What an optimal T2′ certificate looks like

Example 1: the radical anion of nitromethane, in the valence orbitals of 6-31G

CH₃NO₂⁻, the radical anion of nitromethane (SMILES C[N+](=O)[O-], with its heavy atoms numbered from the left). Its nuclei are fixed at these points, in Å:
C −1.3 −0.021 0
N 0.149 0.141 0
O3 0.735 −0.043 1.149
O4 0.735 −0.043 −1.149
H5 −1.703 0.454 0.897
H6 −1.602 −1.082 0
H7 −1.703 0.454 −0.897
We keep 25 electrons in 19 delocalized ROHF/6-31G valence orbitals of the doublet, freeze 8 core electrons and leave out everything beyond the span of the intrinsic atomic orbitals (built on a minimal ANO-RCC basis). They are named by their main parts. Filled in Hartree–Fock: 1 = σ(C–N) + σ(N–O3) + σ(N–O4) + s(O3) + s(O4), 2 = σ(N–O3) − σ(N–O4) + s(O3) − s(O4), 3 = σ(C–N) + σ(C–H5) + σ(C–H6) + σ(C–H7) − s(O3) − s(O4), 4 = σ(C–N) − σ(C–H5) − σ(C–H6) − σ(C–H7) + σ(N–O3) + σ(N–O4) − s(O3) − s(O4), 5 = σ(C–H5) − σ(C–H6) + σ(C–H7) + π(N–O3) + π(N–O4), 6 = σ(C–H5) − σ(C–H7) + σ(N–O3) − σ(N–O4) − s(O3) + s(O4), 7 = σ(C–N) − σ(C–H5) − σ(C–H7) − σ(N–O3) − σ(N–O4) + s(O3) − p(O3) + s(O4) − p(O4), 8 = σ(C–H5) − σ(C–H7) − σ(N–O3) + σ(N–O4) + s(O3) − s(O4), 9 = σ(C–H5) − σ(C–H6) + σ(C–H7) − π(N–O3) − π(N–O4), 10 = σ(C–N) + p(O3) + p(O4), 11 = π(N–O3) − π(N–O4) + p(O3) − p(O4), 12 = π(N–O3) − π(N–O4) − p(O3) + p(O4). Half filled: 13 = π*(O3–N–O4). Empty: 14 = σ*(C–N) − σ*(N–O3) − σ*(N–O4), 15 = σ*(C–H5) + σ*(C–H6) + σ*(C–H7) − σ*(N–O3) − σ*(N–O4), 16 = σ*(C–H5) − σ*(C–H7) + σ*(N–O3) − σ*(N–O4), 17 = σ*(C–H5) − σ*(C–H6) + σ*(C–H7), 18 = σ*(C–N) + σ*(C–H5) − σ*(C–H6) + σ*(C–H7) + σ*(N–O3) + σ*(N–O4), 19 = σ*(C–H5) − σ*(C–H7) − σ*(N–O3) + σ*(N–O4).

H is the Hamiltonian in these orbitals, defined by its integrals rounded to doubles, and E₀ is its lowest doublet energy, in this finite basis and not the continuum. Energies are in millihartree, measured from the Hartree–Fock energy, rounded to −243.52697 hartree. Hartree–Fock means the solution that our iterations reach, which need not be the lowest. Bounds are proved, rounding errors included, and other numbers are only computed. The bounds are rounded outwards, and the windows between them come from the printed numbers. A solve can stop short of its optimum, usually by under 0.1 millihartree, so two solves of the same program can differ slightly.

A lower bound L comes from a semidefinite program that writes H − L as a sum of squares, plus terms that vanish at this electron number and spin. The P, Q and G conditions supply the squares O†O in which O is a sum of terms a_p a_q (P), of terms a†_p a†_q (Q), or of terms a†_p a_q and a constant (G). The T2′ condition supplies (C + u)†(C + u) + (C + v)(C + v)†, whose three-body parts cancel. Here C is a sum of cubic terms a†_p a_q a_r, and u and v are sums of single annihilators. We take the state with S_z = S, and use the terms of T2′ that change S_z by ½. The dual program minimizes the energy over one- and two-electron density matrices that give the vanishing terms a zero mean and no allowed square a negative one. No real state need have these relaxed density matrices. A square's mean is a quadratic form in its coefficients, so each condition says that this form's matrix has no negative eigenvalue. To write it, we normal-order the terms with respect to Hartree–Fock, and count distinct products of spin-orbital operators as orthonormal.

An upper bound comes from a trial state, for which we try two or more choices of orbitals and starting point, suggested by a rough solve with T2′, and keep the most promising. Apart from the bound, we compute the state's second-order perturbation correction, from a random sample of its terms if there are too many to sum. After the rough solve, each solve starts near the trial state's density matrices or from an earlier solution, so a relaxed value that hardly affects the lower bound can stay too close to the trial state's.

A selected-CI trial state of about 500,000 determinants in localized orbitals gives E₀ ≤ −200.8, and second-order perturbation theory would lower its energy by 0.47. P, Q and G give E₀ ≥ −259.1, so the window between the bounds is 58.3 wide. Adding T2′ gives E₀ ≥ −203.3, a window of 2.5.

Where the energy is. The pair energy of two occupied orbitals is the mean of the terms of H that move an electron from each into the empty orbitals.
pair (a selection) | in the trial state | relaxed, with P, Q and G | relaxed, with T2′ too
3,5 | −3.7 | −6.1 | −3.7
3,6 | −4.2 | −6.7 | −4.3
4,4 | −3.5 | −5.4 | −3.6
4,6 | −3.7 | −5.4 | −3.8
4,7 | −5.1 | −7.0 | −5.1
5,9 | −5.2 | −6.3 | −5.2
6,6 | −5.9 | −7.0 | −6.0
6,8 | −7.2 | −8.6 | −7.3
7,7 | −5.2 | −7.0 | −5.3
7,8 | −5.4 | −5.3 | −5.5
8,8 | −5.4 | −6.4 | −5.5

Where the slack is. The certificate isn't unique, since a conserved quantity such as N̂ times an annihilator can be moved between C and u and v. We move all of those out of C, which makes its coefficients traceless. A block's weight is the sum of its squared coefficients, its rank counts its orthogonal squares that weigh over 1 millihartree, and its slack is the mean of its squares in the trial state. The slacks add up to the window, apart from rounding. With T2′, the ranks can depend on how many squares our solver starts with, and need not be what the optimum requires. With P, Q and G alone:
block | rank | weight | slack
same-spin P | 5 | 66 | 0.18
opposite-spin P | 15 | 690 | 1.72
same-spin Q | 106 | 8400 | 5.36
opposite-spin Q | 139 | 14000 | 9.11
spin-conserving G | 140 | 19000 | 35.58
spin-flip G | 100 | 5400 | 6.33
With T2′:
block | rank | weight | slack
same-spin P | 0 | under 1 | 0.00
opposite-spin P | 6 | 420 | 0.03
same-spin Q | 35 | 2200 | 0.01
opposite-spin Q | 46 | 7400 | 0.07
spin-conserving G | 17 | 1100 | 0.27
spin-flip G | 18 | 250 | 0.01
T2′ | 42 | 19000 | 2.05

Dressed annihilators. The Hartree–Fock state is annihilated by a_s if s is empty and by a†_s if s is filled. So call a_s the leading term of s, in u if s is empty and in v if it is filled. Let Z be the Gram matrix of the T2′ squares' coefficients, and let W be its block on the leading terms. Column s of Z W⁻¹ defines a square τ_s with the coefficient 1 on the leading term of s and 0 on the other leading terms. With no repulsion, W could be f − μ on the empty orbitals and μ − f on the filled ones, for the Fock matrix f and a Fermi level μ. The table compares them. It then gives, in thousandths, the trial state's mean of the leading term's square alone (n_s or 1 − n_s, for one spin), its mean of τ_s, and the mean of τ_s at the relaxed density matrices of P, Q and G, where a negative value is a violation. We start the solver with each W_ss near |f_ss − μ|. We stop it once the bound has settled, so a W_ss that hardly affects the bound can still be well off its optimal value.
orbital | f_ss | W_ss | leading term alone | τ_s | τ_s, relaxed
1↑ | −1244 | 1054 | 4.5 | 0.05 | −0.1
1↓ | −1204 | 955 | 4.9 | 0.05 | −1.2
2↑ | −1046 | 849 | 4.3 | 0.05 | −1.0
2↓ | −1020 | 771 | 4.0 | 0.04 | −1.2
3↑ | −850 | 784 | 7.4 | 0.07 | −3.4
3↓ | −834 | 697 | 7.6 | 0.08 | −4.2
4↑ | −622 | 576 | 8.5 | 0.10 | −3.4
4↓ | −583 | 475 | 9.6 | 0.11 | −5.4
5↑ | −467 | 445 | 8.3 | 0.08 | −2.5
5↓ | −418 | 345 | 14.1 | 0.12 | −4.3
6↑ | −434 | 429 | 11.8 | 0.08 | −3.5
6↓ | −426 | 350 | 11.7 | 0.10 | −4.3
7↑ | −437 | 393 | 11.4 | 0.12 | −4.0
7↓ | −414 | 304 | 11.7 | 0.15 | −4.7
8↑ | −344 | 323 | 16.3 | 0.14 | −5.2
8↓ | −329 | 241 | 15.5 | 0.21 | −5.5
9↑ | −360 | 325 | 6.3 | 0.11 | −2.3
9↓ | −285 | 214 | 16.8 | 0.19 | −3.8
10↑ | −182 | 167 | 8.8 | 0.27 | −4.9
10↓ | −173 | 83 | 8.9 | 0.39 | −5.2
11↑ | −200 | 165 | 3.6 | 0.15 | −0.5
11↓ | −146 | 63 | 10.7 | 0.54 | −2.8
12↑ | −195 | 159 | 4.1 | 0.20 | −0.7
12↓ | −132 | 56 | 13.3 | 0.49 | −2.2
13↑ | −94 | 49 | 5.7 | 0.76 | −4.5
13↓ | 411 | 60 | 37.9 | 0.59 | 0.4
14↑ | 695 | 209 | 20.4 | 0.40 | −3.8
14↓ | 724 | 322 | 18.1 | 0.26 | −9.1
15↑ | 752 | 318 | 12.8 | 0.16 | −6.7
15↓ | 759 | 395 | 12.1 | 0.11 | −6.5
16↑ | 768 | 310 | 14.7 | 0.18 | −3.6
16↓ | 773 | 389 | 14.0 | 0.14 | −5.1
17↑ | 780 | 330 | 15.3 | 0.24 | −7.2
17↓ | 799 | 405 | 13.1 | 0.13 | −4.6
18↑ | 852 | 347 | 20.3 | 0.30 | −9.9
18↓ | 871 | 449 | 18.1 | 0.21 | −9.7
19↑ | 957 | 432 | 17.6 | 0.24 | −9.3
19↓ | 979 | 537 | 15.3 | 0.17 | −6.7

Off the diagonal, for spin up:
orbitals (a selection) | f_st | W_st
5,13 (occupied) | 67 | −40
9,13 (occupied) | −45 | 42
4,13 (occupied) | 27 | −25
5,9 (occupied) | 27 | 24

Double excitations. If the state has the amplitude t on the excitation i↑ j↓ → a↑ b↓, then to first order τ_a needs the term −t a†_b↓ a_j↓ a_i↑ and τ_i the term t a†_j↓ a_b↓ a_a↑, in order to vanish on it. First-order perturbation theory with the diagonal of f gives t = −(ai|bj)/Δ, where Δ = f_aa + f_bb − f_ii − f_jj. The trial state's counterpart is ⟨a†_a↑ a†_b↓ a_j↓ a_i↑⟩.
i,j → a,b (a selection) | (ai|bj) | Δ | first-order t | trial state | coefficient in τ_a | in τ_i
4,4 → 14,14 | 64 | 2624 | −0.024 | −0.029 | 0.025 | −0.030
5,5 → 17,17 | 65 | 2464 | −0.026 | −0.037 | 0.028 | −0.034
5,9 → 17,17 | 46 | 2331 | −0.020 | −0.029 | 0.023 | −0.026
6,6 → 16,16 | 78 | 2401 | −0.032 | −0.044 | 0.036 | −0.040
7,7 → 18,18 | 76 | 2574 | −0.030 | −0.035 | 0.033 | −0.036
7,9 → 18,13 | −46 | 1985 | 0.023 | 0.024 | −0.021 | 0.027
8,6 → 16,16 | 32 | 2311 | −0.014 | −0.022 | 0.017 | −0.019
8,6 → 19,16 | 46 | 2500 | −0.018 | −0.023 | 0.020 | −0.023
8,7 → 19,18 | −51 | 2586 | 0.020 | 0.021 | −0.019 | 0.022
8,8 → 16,16 | 39 | 2214 | −0.018 | −0.025 | 0.021 | −0.024
8,8 → 19,19 | 77 | 2609 | −0.030 | −0.034 | 0.033 | −0.034
8,9 → 19,13 | 55 | 1997 | −0.028 | −0.034 | 0.027 | −0.036
8,11 → 14,13 | −23 | 1596 | 0.014 | 0.022 | −0.013 | 0.024
8,12 → 14,13 | −26 | 1582 | 0.016 | 0.024 | −0.013 | 0.026
9,5 → 17,17 | 46 | 2357 | −0.020 | −0.028 | 0.023 | −0.026
9,9 → 17,17 | 40 | 2224 | −0.018 | −0.025 | 0.022 | −0.024
10,10 → 14,14 | 30 | 1774 | −0.017 | −0.024 | 0.025 | −0.026
10,12 → 19,13 | −27 | 1682 | 0.016 | 0.023 | −0.020 | 0.026
11,11 → 18,13 | −24 | 1609 | 0.015 | 0.022 | −0.022 | 0.024
12,12 → 18,13 | 27 | 1590 | −0.017 | −0.026 | 0.024 | −0.029
13,4 → 14,13 | −22 | 1783 | 0.012 | 0.023 | −0.026 | 0.024

Other terms. These are the largest coefficients of a†_p↓ a_q↓ a_r↑ in some of the τ_s for spin up. Before each we give the integral (sr|pq), to which its product with a†_s contributes.

τ_14:
p,q,r | (sr|pq) | coefficient
2,1,19 | 96 | 0.09
1,2,19 | 96 | 0.08
13,13,14 | 416 | −0.08
2,2,18 | −59 | −0.08
12,12,18 | −64 | −0.08
18,14,18 | 68 | 0.08
15,15,14 | 376 | 0.08
9,5,14 | −4 | 0.07

τ_18:
p,q,r | (sr|pq) | coefficient
12,12,14 | −64 | −0.07
14,18,14 | 68 | 0.06
11,11,14 | −61 | −0.06
7,18,7 | 76 | 0.06
7,18,1 | −33 | −0.06
9,12,12 | −34 | −0.06
17,18,17 | 74 | 0.05
14,14,14 | 52 | 0.05

τ_19:
p,q,r | (sr|pq) | coefficient
14,19,14 | 68 | 0.06
2,1,14 | 96 | 0.06
16,19,16 | 100 | 0.06
19,19,19 | 533 | 0.05
1,2,14 | 96 | 0.05
12,12,8 | −24 | −0.05
10,19,10 | 25 | 0.05
1,1,19 | 508 | 0.05

How the squares rebuild H. The term a†_s↑ a†_p↓ a_q↓ a_r↑ has the coefficient (sr|pq) in H. The T2′ squares supply it through products of a cubic term with a single operator from u or v, which can carry any of the four indices, and through products of two cubic terms. Up to rounding, the parts in each row add up to the integral.
integral (a selection) | value | single s | single r | single p | single q | two cubic terms | P | Q and G
(1,2|1,2) | 177 | −3 | −25 | −7 | −20 | 17 | 0 | 214
(1,2|12,13) | 82 | 36 | 3 | 12 | 7 | 10 | 0 | 16
(1,2|14,19) | 96 | 13 | 6 | 19 | 27 | 28 | 0 | 4
(5,9|5,9) | 115 | 7 | 7 | 3 | 3 | 52 | 0 | 43
(6,8|16,19) | 94 | 11 | 6 | 11 | 18 | 46 | 0 | 2
(6,16|6,16) | 78 | 18 | 12 | 15 | 15 | −5 | 6 | 17
(8,19|8,19) | 77 | 12 | 14 | 10 | 18 | 11 | 1 | 12
(15,16|15,16) | 76 | 4 | 6 | 5 | 7 | 4 | 49 | 1
(16,19|16,19) | 100 | 5 | 13 | 6 | 14 | 38 | 19 | 4

Example 2: triplet methylnitrene with its C–H3, C–H4 and C–H5 bonds stretched to 1.90 Å, in 6-31G*

The definitions and methods carry over from above, with every symbol now referring to this example.

Triplet methylnitrene (CH₃N, SMILES C[N]), with its C–H3, C–H4 and C–H5 bonds stretched from 1.10 to 1.90 Å. Its nuclei are fixed at these points, in Å:
C 0 0.461 0
N 0 −0.889 0
H3 −0.885 1.152 −1.533
H4 −0.885 1.152 1.533
H5 1.77 1.152 0
We keep 12 electrons in 32 localized ROHF/6-31G* orbitals of the triplet, and freeze 4 core electrons. Filled in Hartree–Fock: 1 = σ(C–N), 2 = σ(C–H3), 3 = σ(C–H4), 4 = σ(C–H5), 5 = sp(N). Half filled: 6 = p(N) + s(H3), 7 = p(N) + s(H4). Empty: 8 = σ*(C–N), 9 = σ*(C–H3), 10 = σ*(C–H4), 11 = σ*(C–H5). Outer (empty, and beyond the valence shells): 12–20 = s, px, py, pz, dxy, dyz, dz², dxz, dx²−y² on C; 21–29 = s, px, py, pz, dxy, dyz, dz², dxz, dx²−y² on N; 30 = s on H3; 31 = s on H4; 32 = s on H5.

H is the Hamiltonian in these orbitals, defined by its integrals rounded to doubles, and E₀ is its lowest triplet energy, in this finite basis and not the continuum. Energies are in millihartree, measured from the Hartree–Fock energy, rounded to −93.59787 hartree.

A selected-CI trial state of about 1.6 million determinants in natural orbitals gives E₀ ≤ −402.0, and second-order perturbation theory would lower its energy by 10.1. P, Q and G give E₀ ≥ −514.5, so the window between the bounds is 112.5 wide. Adding T2′ gives E₀ ≥ −417.9, a window of 15.9.

Where the energy is.
pair (a selection) | in the trial state | relaxed, with P, Q and G | relaxed, with T2′ too
1,1: σ(C–N), σ(C–N) | −17.3 | −28.4 | −18.3
1,3: σ(C–N), σ(C–H4) | −8.6 | −11.7 | −9.1
1,6: σ(C–N), [p(N) + s(H3)] | −9.7 | −13.7 | −10.5
2,4: σ(C–H3), σ(C–H5) | −9.3 | −12.5 | −9.8
4,4: σ(C–H5), σ(C–H5) | −25.3 | −30.8 | −26.2
5,5: sp(N), sp(N) | −15.0 | −22.5 | −15.9
5,6: sp(N), [p(N) + s(H3)] | −9.7 | −12.6 | −10.6

Where the slack is. With P, Q and G alone:
block | rank | weight | slack
same-spin P | 573 | 56000 | 9.44
opposite-spin P | 654 | 68000 | 23.05
same-spin Q | 4 | 61 | 0.34
opposite-spin Q | 21 | 720 | 4.87
spin-conserving G | 268 | 54000 | 60.99
spin-flip G | 206 | 15000 | 13.72
With T2′:
block | rank | weight | slack
same-spin P | 144 | 3900 | 0.02
opposite-spin P | 161 | 12000 | 0.46
same-spin Q | 0 | under 1 | 0.00
opposite-spin Q | 2 | 160 | 0.16
spin-conserving G | 28 | 4700 | 1.80
spin-flip G | 20 | 200 | 0.00
T2′ | 72 | 71000 | 13.43

Dressed annihilators.
orbital (a selection) | f_ss | W_ss | leading term alone | τ_s | τ_s, relaxed
1↑ σ(C–N) | −1058 | 496 | 28.1 | 1.27 | −15.4
1↓ σ(C–N) | −969 | 405 | 25.5 | 2.11 | −11.3
2↑ σ(C–H3) | −542 | 156 | 70.1 | 2.23 | −20.5
2↓ σ(C–H3) | −484 | 93 | 157.8 | 6.20 | −31.2
3↑ σ(C–H4) | −542 | 156 | 70.1 | 2.25 | −20.5
3↓ σ(C–H4) | −484 | 93 | 157.8 | 6.26 | −31.0
4↑ σ(C–H5) | −542 | 156 | 70.1 | 2.23 | −20.6
4↓ σ(C–H5) | −484 | 93 | 157.8 | 6.20 | −31.0
5↑ sp(N) | −828 | 276 | 24.2 | 1.86 | −12.3
5↓ sp(N) | −661 | 153 | 22.9 | 3.68 | 0.2
6↑ p(N) + s(H3) | −469 | 44 | 107.7 | 6.56 | 2.2
6↓ p(N) + s(H3) | 87 | 61 | 145.4 | 6.73 | −31.8
7↑ p(N) + s(H4) | −469 | 44 | 107.8 | 6.48 | 2.0
7↓ p(N) + s(H4) | 87 | 61 | 145.5 | 6.76 | −31.8
8↑ σ*(C–N) | 655 | 540 | 15.2 | 0.71 | −9.8
8↓ σ*(C–N) | 705 | 624 | 16.1 | 0.64 | −8.4
9↑ σ*(C–H3) | 129 | 110 | 139.4 | 8.91 | −25.9
9↓ σ*(C–H3) | 190 | 166 | 60.5 | 2.37 | −11.6
10↑ σ*(C–H4) | 129 | 110 | 139.5 | 8.85 | −25.9
10↓ σ*(C–H4) | 190 | 166 | 60.6 | 2.33 | −11.7
11↑ σ*(C–H5) | 129 | 110 | 139.7 | 8.79 | −25.9
11↓ σ*(C–H5) | 190 | 166 | 60.6 | 2.31 | −11.6
12↑ outer s(C) | 1038 | 944 | 2.3 | 0.19 | −0.9
13↑ outer px(C) | 861 | 773 | 3.3 | 0.18 | −0.9
16↑ outer dxy(C) | 2142 | 1905 | 1.3 | 0.12 | −0.9
21↑ outer s(N) | 1403 | 1283 | 3.3 | 0.18 | −0.7
22↑ outer px(N) | 930 | 844 | 3.7 | 0.27 | −0.7
25↑ outer dxy(N) | 2159 | 1977 | 2.2 | 0.14 | −1.5
30↑ outer s(H3) | 981 | 832 | 0.8 | 0.18 | 0.3

Off the diagonal, for spin up:
orbitals (a selection) | f_st | W_st
1,5 (occupied) | −268 | 199
3,7 (occupied) | 88 | −24
1,4 (occupied) | −85 | 60
4,6 (occupied) | −64 | 18
17,26 (empty) | 486 | 427
21,29 (empty) | −345 | −307
23,29 (empty) | −327 | −277
20,29 (empty) | −292 | −279

Double excitations.
i,j → a,b (a selection) | (ai|bj) | Δ | first-order t | trial state | coefficient in τ_a | in τ_i
1,1 → 8,8: σ(C–N), σ(C–N) → σ*(C–N), σ*(C–N) | 162 | 3387 | −0.048 | −0.052 | 0.056 | −0.049
2,2 → 9,6: σ(C–H3), σ(C–H3) → σ*(C–H3), [p(N) + s(H3)] | −35 | 1242 | 0.028 | 0.064 | −0.011 | 0.106
3,3 → 10,7: σ(C–H4), σ(C–H4) → σ*(C–H4), [p(N) + s(H4)] | −35 | 1242 | 0.028 | 0.065 | −0.011 | 0.106
3,3 → 10,10: σ(C–H4), σ(C–H4) → σ*(C–H4), σ*(C–H4) | 139 | 1345 | −0.103 | −0.147 | 0.196 | −0.170
4,4 → 11,6: σ(C–H5), σ(C–H5) → σ*(C–H5), [p(N) + s(H3)] | 26 | 1242 | −0.021 | −0.048 | 0.008 | −0.077
4,4 → 11,7: σ(C–H5), σ(C–H5) → σ*(C–H5), [p(N) + s(H4)] | 26 | 1242 | −0.021 | −0.047 | 0.008 | −0.077
4,4 → 11,11: σ(C–H5), σ(C–H5) → σ*(C–H5), σ*(C–H5) | 139 | 1345 | −0.103 | −0.147 | 0.196 | −0.170
6,2 → 9,6: [p(N) + s(H3)], σ(C–H3) → σ*(C–H3), [p(N) + s(H3)] | −48 | 1169 | 0.041 | 0.148 | −0.081 | 0.096
6,3 → 9,7: [p(N) + s(H3)], σ(C–H4) → σ*(C–H3), [p(N) + s(H4)] | −21 | 1169 | 0.018 | 0.049 | −0.020 | 0.000
6,4 → 11,6: [p(N) + s(H3)], σ(C–H5) → σ*(C–H5), [p(N) + s(H3)] | −26 | 1169 | 0.022 | 0.097 | −0.036 | 0.036
6,4 → 11,7: [p(N) + s(H3)], σ(C–H5) → σ*(C–H5), [p(N) + s(H4)] | −25 | 1169 | 0.021 | 0.061 | −0.052 | 0.068
7,2 → 10,6: [p(N) + s(H4)], σ(C–H3) → σ*(C–H4), [p(N) + s(H3)] | −21 | 1169 | 0.018 | 0.049 | −0.020 | −0.001
7,3 → 10,7: [p(N) + s(H4)], σ(C–H4) → σ*(C–H4), [p(N) + s(H4)] | −48 | 1169 | 0.041 | 0.148 | −0.081 | 0.095
7,4 → 11,7: [p(N) + s(H4)], σ(C–H5) → σ*(C–H5), [p(N) + s(H4)] | −26 | 1169 | 0.022 | 0.095 | −0.036 | 0.037

Other terms.

τ_4, led by σ(C–H5):
p,q,r | (sr|pq) | coefficient
32,32,11: outer s(H5), outer s(H5), σ*(C–H5) | −128 | 0.21
32,32,4: outer s(H5), outer s(H5), σ(C–H5) | 404 | −0.20
4,11,11: σ(C–H5), σ*(C–H5), σ*(C–H5) | 139 | −0.17
32,11,11: outer s(H5), σ*(C–H5), σ*(C–H5) | −63 | 0.16
11,11,4: σ*(C–H5), σ*(C–H5), σ(C–H5) | 464 | −0.15
32,32,7: outer s(H5), outer s(H5), [p(N) + s(H4)] | −65 | 0.13
32,32,6: outer s(H5), outer s(H5), [p(N) + s(H3)] | −65 | 0.13
11,4,11: σ*(C–H5), σ(C–H5), σ*(C–H5) | 139 | −0.11

τ_8, led by σ*(C–N):
p,q,r | (sr|pq) | coefficient
5,5,5: sp(N), sp(N), sp(N) | 57 | 0.08
8,1,1: σ*(C–N), σ(C–N), σ(C–N) | 162 | 0.06
8,1,20: σ*(C–N), σ(C–N), outer dx²−y²(C) | 34 | −0.05
5,5,1: sp(N), sp(N), σ(C–N) | −131 | −0.05
23,23,5: outer py(N), outer py(N), sp(N) | 37 | 0.04
23,23,23: outer py(N), outer py(N), outer py(N) | 36 | −0.04
8,1,29: σ*(C–N), σ(C–N), outer dx²−y²(N) | 15 | −0.04
23,21,5: outer py(N), outer s(N), sp(N) | −33 | −0.03

τ_23, led by outer py(N):
p,q,r | (sr|pq) | coefficient
23,5,23: outer py(N), sp(N), outer py(N) | 28 | −0.06
21,5,23: outer s(N), sp(N), outer py(N) | −61 | 0.04
8,5,23: σ*(C–N), sp(N), outer py(N) | 37 | 0.02
23,5,5: outer py(N), sp(N), sp(N) | 59 | 0.02
23,23,5: outer py(N), outer py(N), sp(N) | 28 | −0.02
21,5,5: outer s(N), sp(N), sp(N) | −58 | −0.02
8,1,8: σ*(C–N), σ(C–N), σ*(C–N) | −62 | −0.02
29,8,23: outer dx²−y²(N), σ*(C–N), outer py(N) | −25 | −0.02

How the squares rebuild H.
integral (a selection) | value | single s | single r | single p | single q | two cubic terms | P | Q and G
(1,8|1,8) | 162 | 23 | 36 | 20 | 40 | 18 | 5 | 20
(4,11|4,11) | 139 | 25 | 18 | 17 | 25 | 28 | 14 | 10
(4,11|13,11) | −71 | −4 | −1 | −8 | 1 | −37 | −10 | −12
(5,7|5,7) | 84 | 28 | 3 | 18 | 7 | 2 | 2 | 24
(5,7|6,27) | −58 | −8 | −2 | 0 | −38 | −2 | −1 | −7
(6,28|6,28) | 79 | 0 | 32 | 0 | 28 | −2 | 13 | 7
(11,32|11,32) | 90 | 0 | 39 | 1 | 13 | 0 | 38 | 0
(21,22|21,22) | 78 | 0 | 7 | 1 | 7 | 13 | 42 | 9